Temple's inequality by Wick ordering in two dimensions

(a) A particle in two dimensions has H = −∇² + V with V = x⁴/2 − x³y + x²y²/2 + y⁴/2 + 4x² + y² (ħ²/2m = 1). E₀ is its lowest energy. Enclose E₀ from the mean and variance of H in a Gaussian.
(b) As in (a), with V = x⁴ − x³y + x²y²/2 + y⁴/2 + 4x² + y².
(c) As in (a), with V = 2x⁴ − x³y + x²y²/2 + y⁴/2 + 4x² + y².

Bounds are rounded outwards (lower ones down, upper ones up), and energy variances are rounded up. Gaps and percentages come from the rounded numbers as printed.

(a) The ground state is unchanged by every reversal of coordinates that keeps V; let E₁ be the next such level. With V₀ = 4x² + 9y²/4,
  V − V₀ = (1/2)(x² − xy)² + (1/2)(y² − 5/4)² − 25/32
V₀'s first such excited state is the one that grows as y² times its Gaussian, at 2 + 3/2 + 3 + 3 = 19/2, so E₁ ≥ 19/2 − 25/32 > 87/10 = ρ. If E₁ ≥ ρ, then (H − E₀)(H − ρ) ≥ 0, so a state of mean energy η < ρ and variance σ² gives Temple's bounds η − σ²/(ρ − η) ≤ E₀ ≤ η.

If a Gaussian φ² gives x the variance α, the Wick powers :x²: = x² − α, :x³: = x³ − 3αx and :x⁴: = x⁴ − 6αx² + 3α² are orthogonal, with ⟨(:xⁿ:)²⟩ = n!αⁿ. Mixed powers are their products. In them, the constant term of Hφ/φ is η and the rest gives σ².

Take φ = e^(−x² − y²), with variances (1/4, 1/4). Then
  Hφ/φ = x⁴/2 − x³y + x²y²/2 + y⁴/2 − 3y² + 4
    = (1/2):x⁴: − :x³y: + (1/2):x²y²: + (1/2):y⁴: + (7/8):x²: − (3/4):xy: − (17/8):y²: + 111/32
  σ² = (1/2)²(3/32) + (3/128) + (1/2)²(1/64) + (1/2)²(3/32) + (7/8)²(1/8) + (3/4)²(1/16) + (17/8)²(1/8) ≤ 0.77
with 73% of that from :y²:. So η = 111/32 and E₀ ≥ 111/32 − 0.77/(87/10 − 111/32) > 3.3215.

Take φ = e^(−9x²/8 − 3y²/4), with variances (2/9, 1/3). Then
  Hφ/φ = x⁴/2 − x³y + x²y²/2 + y⁴/2 − 17x²/16 − 5y²/4 + 15/4
    = (1/2):x⁴: − :x³y: + (1/2):x²y²: + (1/2):y⁴: − (11/48):x²: − (2/3):xy: − (5/36):y²: + 27/8
  σ² = (1/2)²(128/2187) + (16/729) + (1/2)²(16/729) + (1/2)²(8/27) + (11/48)²(8/81) + (2/3)²(2/27) + (5/36)²(2/9) ≤ 0.159
with 47% of that from :y⁴:. So η = 27/8 and E₀ ≥ 27/8 − 0.159/(87/10 − 27/8) = 47501/14200 > 3.3451.

So 3.3451 ≤ E₀ ≤ 3.3750, a gap of 0.89% of the zero-point energy. Numerically (uncertified) E₀ ≈ 3.36129. On the same scale the lower bounds 3.3215 and 3.3451 miss it by 1.2% and 0.48%, and the upper bounds 3.4688 and 3.3750 by 3.2% and 0.41%.

(b) With V₀ = 4x² + 9y²/4,
  V − V₀ = (x² − xy/2 − y²/4)² + (7/16)(−2xy/7 + y² − 10/7)² + (5/7)(xy − 1/4)² − 15/16
V₀'s first such excited state is the one that grows as y² times its Gaussian, at 2 + 3/2 + 3 + 3 = 19/2, so E₁ ≥ 19/2 − 15/16 > 17/2 = ρ.

Take φ = e^(−5x²/4 − 3y²/4), with variances (1/5, 1/3). Then
  Hφ/φ = x⁴ − x³y + x²y²/2 + y⁴/2 − 9x²/4 − 5y²/4 + 4
    = :x⁴: − :x³y: + (1/2):x²y²: + (1/2):y⁴: − (53/60):x²: − (3/5):xy: − (3/20):y²: + 259/75
  σ² = (24/625) + (2/125) + (1/2)²(4/225) + (1/2)²(8/27) + (53/60)²(2/25) + (3/5)²(1/15) + (3/20)²(2/9) ≤ 0.225
with 33% of that from :y⁴:. So η = 259/75 and E₀ ≥ 259/75 − 0.225/(17/2 − 259/75) > 3.408.

So 3.408 ≤ E₀ ≤ 3.454, a gap of 1.3% of the zero-point energy. Numerically (uncertified) E₀ ≈ 3.4338. On the same scale the lower bound misses it by 0.75%, and the upper by 0.59%.

(c) With V₀ = 4x² + 9y²/4,
  V − V₀ = 2(x² − xy/4 − y²/8)² + (15/32)(−2xy/15 + y² − 4/3)² + (13/15)(xy − 5/52)² − 175/208
V₀'s first such excited state is the one that grows as y² times its Gaussian, at 2 + 3/2 + 3 + 3 = 19/2, so E₁ ≥ 19/2 − 175/208 > 43/5 = ρ.

Take φ = e^(−3x²/2 − y²), with variances (1/6, 1/4). Then
  Hφ/φ = 2x⁴ − x³y + x²y²/2 + y⁴/2 − 5x² − 3y² + 5
    = 2:x⁴: − :x³y: + (1/2):x²y²: + (1/2):y⁴: − (23/8):x²: − (1/2):xy: − (13/6):y²: + 355/96
  σ² = 2²(1/54) + (1/144) + (1/2)²(1/144) + (1/2)²(3/32) + (23/8)²(1/18) + (1/2)²(1/24) + (13/6)²(1/8) ≤ 1.17
with 50% of that from :y²:. So η = 355/96 and E₀ ≥ 355/96 − 1.17/(43/5 − 355/96) > 3.459.

Take φ = e^(−5x²/4 − 3y²/4), with variances (1/5, 1/3). Then
  Hφ/φ = 2x⁴ − x³y + x²y²/2 + y⁴/2 − 9x²/4 − 5y²/4 + 4
    = 2:x⁴: − :x³y: + (1/2):x²y²: + (1/2):y⁴: + (19/60):x²: − (3/5):xy: − (3/20):y²: + 268/75
  σ² = 2²(24/625) + (2/125) + (1/2)²(4/225) + (1/2)²(8/27) + (19/60)²(2/25) + (3/5)²(1/15) + (3/20)²(2/9) ≤ 0.286
with 54% of that from :x⁴:. So η = 268/75 and E₀ ≥ 268/75 − 0.286/(43/5 − 268/75) = 30593/8700 > 3.516.

So 3.516 ≤ E₀ ≤ 3.574, a gap of 1.6% of the zero-point energy. Numerically (uncertified) E₀ ≈ 3.5571. On the same scale the lower bounds 3.459 and 3.516 miss it by 2.8% and 1.2%, and the upper bounds 3.698 and 3.574 by 4.0% and 0.48%.